Exact dimer ground states of a spin-½ chain with one dimer per cell

Each cell n ∈ ℤ has spins aₙ and bₙ of length ½ (ħ = 1), in that order. With Tₙ = aₙ + bₙ,

H = D + λV, D = Σₙ 0.5 Tₙ², V = Σₙ [aₙ·Tₙ₊₁ + 2 bₙ·Tₙ₊₁].

Singlets on these dimers have energy 0. Bracket the range −λ₋ ≤ λ ≤ λ₊ in which no state is lower.

Bounds are rounded outwards (lower ones down, upper ones up). Percentages come from the printed bounds.

If C is a spin, or a sum of spins, outside a dimer of total spin T, and has length at most ℓ, then −r T²/2 ≤ C·T ≤ ℓ T²/2, with r = 1 for ℓ = ½ and ℓ + 1 otherwise, the triplet being the worst case. H ≥ 0 as long as each dimer's term in D pays for its terms in λV.

For λ > 0, the terms of V, grouped by dimer, obey (aₙ₋₁ + bₙ₋₁)·Tₙ + bₙ₋₁·Tₙ ≥ −(2 + 1) Tₙ²/2, so λ₊ ≥ 1/3. H is also the sum of the translates of

(1/12) T₂² + 0.25 T₃² + (1/6) T₄² + λ[0.5 a₂·T₃ + 0.5 a₃·T₄ + (1/3) b₁·T₂ + (5/6) b₂·T₃ + (5/6) b₃·T₄],

which on b₁…b₄ first turns negative at |λ| = 0.4294 for total spin ½, 0.5133 for 3/2 and 1.5304 for 5/2 (and no sooner for any other), so λ₊ ≥ 0.429.

Any state with ⟨λV⟩ < 0 wins once |λ| > ⟨D⟩/|⟨V⟩|. Trial states that gained little or nothing are left out. As a product state that repeats every cell, couple b₁ with a₂ to a singlet, so that ⟨b₁·a₂⟩ = −3/4. Per cell this has ⟨D⟩ = 3/4 and ⟨V⟩ = −3/2, so λ₊ ≤ 1/2. Matrix-product states of bond dimension χ give λ₊ ≤ 0.9599/2.0913 ≤ 0.459 (χ = 4), 0.9484/2.1027 ≤ 0.4511 (χ = 8) and 0.9472/2.1021 ≤ 0.4506 (χ = 16). The shares printed above for b₁…b₄ are rounded, so its optimized bound below is higher. Sharing each term among its copies in a cluster, equally or optimally, gives these lower bounds on λ₊:

best cluster tried of each length | equal shares | optimized | short of 0.4506 by | time
a₁…b₂ | 0.333 | 0.333 | 26% | 0.02 s
b₁…b₃ | 0.3999 | 0.3999 | 11% | 0.02 s
a₁…b₃ | 0.406 | 0.427 | 5.2% | 0.02 s
b₁…b₄ | 0.423 | 0.430 | 4.6% | 0.04 s
a₁…b₄ | 0.418 | 0.430 | 4.6% | 0.06 s
b₁…b₅ | 0.431 | 0.439 | 2.6% | 0.08 s
a₁…b₅ | 0.426 | 0.4434 | 1.6% | 0.2 s
b₁…b₆ | 0.436 | 0.4442 | 1.4% | 1 s
a₁…b₆ | 0.431 | 0.4445 | 1.4% | 5 s

So 0.4445 ≤ λ₊ ≤ 0.4506. The lower bound comes from the row a₁…b₆, and the upper from the state with χ = 16, by separate certificates that are not printed.

For λ < 0, the terms of −V, grouped by dimer, obey −(aₙ₋₁ + bₙ₋₁)·Tₙ − bₙ₋₁·Tₙ ≥ −(1 + 1/2) Tₙ²/2, so λ₋ ≥ 2/3.

As a product state that repeats every cell, point a₁, b₁ up. Per cell this has ⟨D⟩ = 1 and ⟨V⟩ = 3/2, so λ₋ ≤ 2/3. So λ₋ = 2/3 exactly.